Two-sided bounds on the ionization energies of SiC

SiC has a bond of 1.64 Å, with z pointing from Si to C. Ĥ is the Coulomb Hamiltonian of 8 electrons (12 more are frozen) in 8 orbitals: 5σ² 6σ² 2π⁴ of Hartree–Fock (RHF) in cc-pVTZ, and the span of their 4 most occupied MP2 natural virtuals. Its rounded integrals define a finite-basis problem, not the continuum one. Energies are in eV, with totals counted from E(RHF) = −326.534 Eh. The Fock levels are 5σ −23.16 (66% on C), 6σ −12.57 (78% on Si), 2π −9.64 (67% on C), 7σ 0.27 (72% on C), 3π 4.87 (61% on Si) and 8σ 13.51. Percentages are uncertified weights of orbitals on atoms and, below, of vectors in excitations i → a of the RHF determinant (only the largest are listed).

ψ is the lowest of 492 ¹A₁ states (in C₂v). Bound the vertical ionization energies I₁ ≤ I₂ ≤ …, counted within each symmetry, to ²B₂ and ²A₁ states of SiC⁺ in the same orbitals, with trial spaces of up to n + 1 holes and n particles (1h, 2h1p, …) and sharp floors under higher levels. Bounds are rounded outwards. Widths are taken from the printed bounds; other table entries, intermediate steps and diagnostics use unrounded values.

As exceptions, the intervals for I + ε and comparisons between bounds come from the printed numbers. In the tables, the Ritz value θ₁ is an upper bound, and so is rounded up.

A converged Temple bound fixes ψ's energy at −4.0307. Counted from there, Ritz values θ_j are upper bounds on I_j. Let W be the Gram matrix of their residuals, with W₁₁ = σ₁². Let β_m be level m + 1, rounded down after an untimed diagonalization and proved by a Cholesky factorization, so that I_(m+1) ≥ β_m. If θ_m < β_m, the eigenvalues of the m×m matrix θ_j δ_jk − W_jk/√((β_m − θ_j)(β_m − θ_k)) are lower bounds on I₁ to I_m (Lehmann; Temple for m = 1).

²B₂ has 588 states, beginning with 74% 2π hole, 86% 2π³ → 7σ², 67% 6σ 2π → 7σ and 52% 6σ 2π → 7σ, and β₁ = 11.88, β₂ = 12.54 and β₃ = 14.29. The bare 2π hole has θ = 9.645 + 4.031, and 26% of its variance is from 2h1p terms; its largest part is 18% 2π³ → 3π². At 5h4p, θ₁ = 9.343, θ₂ = 11.897, W₁₁ = 1.456, W₂₂ = 0.6738 and |W₁₂| = 0.1238. Temple gives I₁ ≥ 9.343 − 1.456/(11.88 − 9.343) ≈ 8.76. For m = 2 the diagonal is 9.343 − 1.456/3.197 = 8.89 and 11.897 − 0.6738/0.643 = 10.85, and the coupling 0.1238/√(3.197×0.643) = 0.0863, so I₁ ≥ 8.88 and I₂ ≥ 10.85.
space | size | ms | θ₁ | σ₁ | I₁ ≥ (m = 1) | I₁ ≥ (m = 2) | I₁ ≥ (m = 3) | I₂ without β₁
1h | 1 | 1 | 13.68 | 10.5 | – | – | – | –
2h1p | 17 | 2 | 12.21 | 8.26 | – | – | – | ≤ 15.55
3h2p | 103 | 2 | 9.92 | 4.78 | −1.69 | – | −311 | [−12.79, 13.03]
4h3p | 294 | 7 | 9.56 | 2.98 | 5.72 | −42.39 | 5.24 | [7.31, 12.29]
5h4p | 485 | 17 | 9.35 | 1.21 | 8.76 | 8.88 | 9.04 | [11.29, 11.90]
6h5p | 571 | 25 | 9.322 | 0.439 | 9.245 | 9.260 | 9.282 | [11.841, 11.887]
At 6h5p, m = 3 is 1.9 times as tight as Temple. At 4h3p, m = 2 is 14 times looser than Temple.

²A₁ has 616 states, beginning with 88% 2π² → 7σ, 84% 2π² → 7σ, 79% 6σ hole and 73% 6σ 2π² → 7σ², and β₁ = 10.70, β₂ = 12.86 and β₃ = 14.47. The bare 6σ hole has θ = 12.574 + 4.031, and 18% of its variance is from 2h1p terms; its largest part is 37% 6σ 2π² → 3π². At 5h4p, Temple gives I₁ ≥ 10.311 − 0.9427²/(10.70 − 10.311) ≈ 8.02.
space | size | ms | θ₁ | σ₁ | I₁ ≥ (m = 1) | I₁ ≥ (m = 2) | I₁ ≥ (m = 3) | I₃ without β₂
1h | 2 | 2 | 16.61 | 10.3 | – | – | – | –
2h1p | 22 | 2 | 12.55 | 7.65 | – | – | – | ≤ 15.79
3h2p | 112 | 3 | 11.57 | 5.78 | – | −26.48 | −5.91 | [0.06, 13.38]
4h3p | 308 | 7 | 10.40 | 2.20 | −5.39 | 7.94 | 4.60 | [9.23, 13.13]
5h4p | 504 | 17 | 10.32 | 0.943 | 8.02 | 9.96 | 10.09 | [11.96, 12.90]
6h5p | 594 | 27 | 10.2956 | 0.151 | 10.2394 | 10.2866 | 10.2900 | [12.62, 12.88]
At 6h5p, m = 3 is 10 times as tight as Temple.

The best bounds, including those from β, compare with Koopmans' theorem (ε is the Fock level, as rounded) as follows, for the distinct tabulated levels enclosed to within 2 eV:
state | largest part | I | width/I | Koopmans' −ε | I + ε
1 ²B₂ | 74% 2π hole | [9.282, 9.322] | 0.43% | 9.64 | [−0.358, −0.318]
1 ²A₁ | 88% 2π² → 7σ | [10.2900, 10.2956] | 0.054% | – | –
2 ²B₂ | 86% 2π³ → 7σ² | [11.88, 11.887] | 0.059% | – | –
3 ²A₁ | 79% 6σ hole | [12.86, 12.88] | 0.16% | 12.57 | [0.29, 0.31]